A sum of squares for the cluster model in a field on a triangle

Each site has a spin ½ with Pauli matrices X, Y, Z, and a string is a product of these. Enclose the lowest eigenvalue E₀ of
  (a) H = −2X₁Z₂Z₃ − 2Z₁X₂Z₃ − 2Z₁Z₂X₃ − 2X₁ − X₂ − 2X₃
  (b) H = −3X₁Z₂Z₃ − Z₁X₂Z₃ − Z₁Z₂X₃ − 2X₁ − 3X₂ − 3X₃

Bounds are rounded outwards (lower ones down, upper ones up). Percentages come from the rounded numbers as printed.

(a) Giving each term its own lowest eigenvalue, E₀ ≥ −11. The aim is to write the energy as a constant plus squares A†A, whose means cannot be negative. H is unchanged by the site permutation (1 3). Average the ground state over the group that this generates, and write ≃ between operators that then have equal means. Then H ≃ −4Z₁Z₂X₃ − 2Z₁X₂Z₃ − 4X₁ − X₂. In A†A, two strings with real coefficients leave a cross term only if they commute, and a relative factor i reverses that. Take
  A₁ = 6Z₂ − iY₂ − iZ₁Y₂Z₃ + Z₁X₂ − 4X₁Z₂ − 4Z₁X₃ − X₂Z₃
    A₁†A₁ = 72 − 12X₂ − 12Z₁X₂Z₃ − 48X₁ − 48Z₁Z₂X₃ + 8X₁X₂ + 8Y₂Y₃ − 8Y₁Y₂ − 8X₂X₃ ≃ 72 − 12X₂ − 12Z₁X₂Z₃ − 48X₁ − 48Z₁Z₂X₃
Let W = A₁†A₁, and compare it with the energy term by term:
operator | coefficient in W | in 12H
Z₁Z₂X₃ | −48 | −48
Z₁X₂Z₃ | −12 | −24
X₁ | −48 | −48
X₂ | −12 | −12
1 | 72 | 0
So 12H ≃ W − 72 − 12Z₁X₂Z₃. As ⟨W⟩ ≥ 0 and no string's mean exceeds 1 in size, E₀ ≥ (−72 − 12)/12 = −7.

For an upper bound, take the state (unnormalized, with Z = 1 on ↑):
  7|↑↑↑⟩ + 5|↑↑↓⟩ + 3|↑↓↑⟩ − 5|↑↓↓⟩ + 5|↓↑↑⟩ − 3|↓↑↓⟩ − 5|↓↓↑⟩ − 7|↓↓↓⟩ on sites 1, 2 and 3, with ⟨X₁⟩ = ⟨X₃⟩ = 10/27, ⟨X₂⟩ = −2/27, ⟨X₁Z₂Z₃⟩ = ⟨Z₁Z₂X₃⟩ = 25/27, ⟨Z₁X₂Z₃⟩ = 23/27
This gives ⟨H⟩ = −2·(25/27) − 2·(23/27) − 2·(25/27) − 2·(10/27) + 2/27 − 2·(10/27) = −184/27 ≤ −6.8148.

Hence −7 ≤ E₀ ≤ −6.8148, a gap of 2.7% of the trial energy's depth below the spectrum's mean (at 0). Numerically (uncertified) E₀ ≈ −6.8190, so the lower bound has 98% of the slack.

(b) Term by term, E₀ ≥ −13. H is unchanged by the site permutation (2 3). Average the ground state over the group that this generates, and write ≃ between operators that then have equal means. Then H ≃ −3X₁Z₂Z₃ − 2Z₁Z₂X₃ − 2X₁ − 6X₂. Take
  A₁ = 8Z₁ − iY₁ − 3iY₁Z₂Z₃ − 6Z₁X₂ + X₁Z₂ − 2Z₂X₃ − X₁Z₃
    A₁†A₁ = 116 − 16X₁ − 48X₁Z₂Z₃ − 96X₂ − 32Z₁Z₂X₃ + 4Z₂Z₃ + 12X₁X₂ − 4Z₁Z₂ + 4Z₁Z₃ + 12Y₁Y₃ − 12Y₁Y₂ − 4X₁X₃ ≃ 116 − 16X₁ − 48X₁Z₂Z₃ − 96X₂ − 32Z₁Z₂X₃ + 4Z₂Z₃ + 8X₁X₂
Let W = A₁†A₁:
operator | in W | in 16H
X₁Z₂Z₃ | −48 | −48
Z₁Z₂X₃ | −32 | −32
X₁ | −16 | −32
X₂ | −96 | −96
Z₂Z₃ | 4 | 0
X₁X₂ | 8 | 0
1 | 116 | 0
So 16H ≃ W − 116 − 16X₁ − 4Z₂Z₃ − 8X₁X₂. Thus E₀ ≥ (−116 − 16 − 4 − 8)/16 = −9.

For an upper bound, take the state:
  5|↑↑↑⟩ + 3|↑↑↓⟩ + 3|↑↓↑⟩ + 4|↑↓↓⟩ + 4|↓↑↑⟩ + 3|↓↑↓⟩ + 3|↓↓↑⟩ + 5|↓↓↓⟩ on sites 1, 2 and 3, with ⟨X₁⟩ = 58/59, ⟨X₂⟩ = ⟨X₃⟩ = 54/59, ⟨X₁Z₂Z₃⟩ = 22/59, ⟨Z₁X₂Z₃⟩ = ⟨Z₁Z₂X₃⟩ = 6/59
This gives ⟨H⟩ = −3·(22/59) − 6/59 − 6/59 − 2·(58/59) − 3·(54/59) − 3·(54/59) = −518/59 ≤ −8.7796.

Hence −9 ≤ E₀ ≤ −8.7796, a gap of 2.5% of the trial energy's depth below the spectrum's mean (at 0). Numerically E₀ ≈ −8.7896, so the lower bound has 95% of the slack.